Four estimates tested against bounds for the spin-1/2 XXZ model on a graph of five sites and eight bonds

The bonds ⟨ij⟩ are 1–2, 1–3, 2–3, 2–4, 2–5, 3–4, 3–5, 4–5. H = Σ J [Δ SᵢᶻSⱼᶻ − SᵢˣSⱼˣ − SᵢʸSⱼʸ], in the sector whose total Sᶻ is N below its maximum. On which side of the lowest eigenvalue E₀ do the usual estimates from three moments of a state φ fall?
  (a) N = 2; J = 16 on 4–5, 8 on 1–2, 1–3, 2–3 and 4 elsewhere; Δ = 3; φ is built from a configuration of lowest energy
  (b) N = 2; J = 4 on 4–5, 16 on 1–2, 1–3 and 8 elsewhere; Δ = 1; φ is built from a configuration of lowest energy
  (c) N = 2; J = 8 on 4–5 and 4 elsewhere; Δ = 2; φ is built from a configuration of lowest energy

Bounds are rounded outwards (lower ones down, upper ones up), while estimates and Ritz values are rounded to the nearest. Percentages come from the rounded numbers as printed.

(a) No off-diagonal element is positive, so by Perron–Frobenius some ground state is nonnegative and has every symmetry. Up to the site permutations (2 3) and (4 5), the amplitudes (with their weights) are ψ₁ on ↓↓↑↑↑ (2), ψ₂ on ↓↑↑↓↑ (2), ψ₃ on ↑↓↓↑↑ (1), ψ₄ on ↑↓↑↓↑ (4), ψ₅ on ↑↑↑↓↓ (1). The weight w counts the configurations that share an amplitude. H is symmetric for the squared norm Σ wψ², and ⟨H⟩ = Σ wψ(Hψ)/Σ wψ². On the amplitudes, H acts as
  (Hψ)₁ = 2ψ₁ − 4ψ₂ − 4ψ₃
  (Hψ)₂ = −4ψ₁ − 26ψ₂ − 8ψ₄
  (Hψ)₃ = −8ψ₁ − 6ψ₃ − 8ψ₄
  (Hψ)₄ = −4ψ₂ − 2ψ₃ − 30ψ₄ − 2ψ₅
  (Hψ)₅ = −8ψ₄ + 18ψ₅

φ = (0, 1, 0, 0, 0) has Hφ = (−4, −26, 0, −4, 0) and H²φ = (96, 724, 64, 224, 32). Its means of H, H² and H³ are −52/2, 1448/2, −42000/2, so its energy is η = −26, with variance σ² = 48 and third central moment κ = 320. In the span of φ and Hφ, the Ritz values are η + y ± √(y² + σ²) with y = κ/(2σ²), here −68/3 ± √(100/9 + 48) ≈ −30.355, −14.978, and φ's squared overlap with the lower state is p = [1 + y/√(y² + σ²)]/2 ≈ 0.717.

For any positive ψ, the lowest level is a weighted average of the entry-by-entry ratios Hψ/ψ, as the overlap of ψ with that nonnegative ground state shows. So the least ratio is a lower bound (Barta), while ⟨H⟩ is an upper bound. ψ = (7, 45, 15, 46, 7) gives Hψ = (−226, −1566, −514, −1604, −242), with ratios of about −32.29, −34.8, −34.27, −34.87, −34.57. The least gives E₀ ≥ −802/23 ≥ −34.8696, and ⟨H⟩ = (−3164 − 140940 − 7710 − 295136 − 1694)/(98 + 4050 + 225 + 8464 + 49) ≤ −34.8163.

Hence −34.8696 ≤ E₀ ≤ −34.8163, a gap of 0.32% of the trial energy's depth below the best unsymmetrized configuration (at −18). Numerically (uncertified) E₀ ≈ −34.8183, so the lower bound has 96% of the slack.

Set against that enclosure, the estimates from φ (with the Ritz values and p unrounded) are
  Weinstein, η − σ: −32.928, above E₀
  Temple, η − σ²/(β − η) with the upper Ritz value for β: −30.355, above E₀
  Davidson, which multiplies the lower Ritz value's gain on η by 2 − p: −31.588, above E₀
  connected moments, η − σ⁴/κ: −33.200, above E₀
Temple's formula has returned the lower Ritz value, an upper bound: it needs a β that is at most the second level. Weinstein's interval η ± σ always holds some level, but here not the lowest.

(b) Now
  (Hψ)₁ = −5ψ₁ − 8ψ₂ − 8ψ₃
  (Hψ)₂ = −8ψ₁ − 9ψ₂ − 16ψ₄
  (Hψ)₃ = −16ψ₁ − 13ψ₃ − 16ψ₄
  (Hψ)₄ = −8ψ₂ − 4ψ₃ − 9ψ₄ − 4ψ₅
  (Hψ)₅ = −16ψ₄ + 3ψ₅

φ = (0, 0, 1, 0, 0) has Hφ = (−8, 0, −13, −4, 0) and H²φ = (144, 128, 361, 88, 64). Its means of H, H² and H³ are −13, 361, −8405, so η = −13, with σ² = 192 and κ = 1280. The Ritz values are −29/3 ± √(100/9 + 192) ≈ −23.918, 4.585, and p ≈ 0.617.

ψ = (32, 36, 60, 29, 15) gives Hψ = (−928, −1044, −1756, −849, −419), with ratios of about −29, −29, −29.27, −29.28, −27.93. The least gives E₀ ≥ −849/29 ≥ −29.2759, and ⟨H⟩ = (−59392 − 75168 − 105360 − 98484 − 6285)/(2048 + 2592 + 3600 + 3364 + 225) ≤ −29.1393.

Hence −29.2759 ≤ E₀ ≤ −29.1393, a gap of 0.85% of the trial energy's depth below the best unsymmetrized configuration (at −13). Numerically E₀ ≈ −29.1408, so the lower bound has 99% of the slack.

Set against that enclosure, the estimates from φ (with the Ritz values and p unrounded) are
  Weinstein: −26.856, above E₀
  Temple: −23.918, above E₀
  Davidson: −28.101, above E₀
  connected moments: −41.800, below E₀

(c) Now
  (Hψ)₁ = −4ψ₂ − 2ψ₃
  (Hψ)₂ = −4ψ₁ − 10ψ₂ − 4ψ₄
  (Hψ)₃ = −4ψ₁ − 6ψ₃ − 8ψ₄
  (Hψ)₄ = −2ψ₂ − 2ψ₃ − 12ψ₄ − 2ψ₅
  (Hψ)₅ = −8ψ₄ + 2ψ₅

φ = (0, 1, 0, 0, 0) has Hφ = (−4, −10, 0, −2, 0) and H²φ = (40, 124, 32, 44, 16). Its means of H, H² and H³ are −20/2, 248/2, −3152/2, so η = −10, with σ² = 24 and κ = 144. The Ritz values are −7 ± √(9 + 24) ≈ −12.745, −1.255, and p ≈ 0.761.

ψ = (13, 34, 37, 41, 18) gives Hψ = (−210, −556, −602, −670, −292), with ratios of about −16.15, −16.35, −16.27, −16.34, −16.22. The least gives E₀ ≥ −278/17 ≥ −16.3530, and ⟨H⟩ = (−5460 − 37808 − 22274 − 109880 − 5256)/(338 + 2312 + 1369 + 6724 + 324) ≤ −16.3258.

Hence −16.3530 ≤ E₀ ≤ −16.3258, a gap of 0.26% of the trial energy's depth below the best unsymmetrized configuration (at −6). Numerically E₀ ≈ −16.3260, so the lower bound has over 99% of the slack.

Set against that enclosure, the estimates from φ (with the Ritz values and p unrounded) are
  Weinstein: −14.899, above E₀
  Temple: −12.745, above E₀
  Davidson: −13.400, above E₀
  connected moments: −14.000, above E₀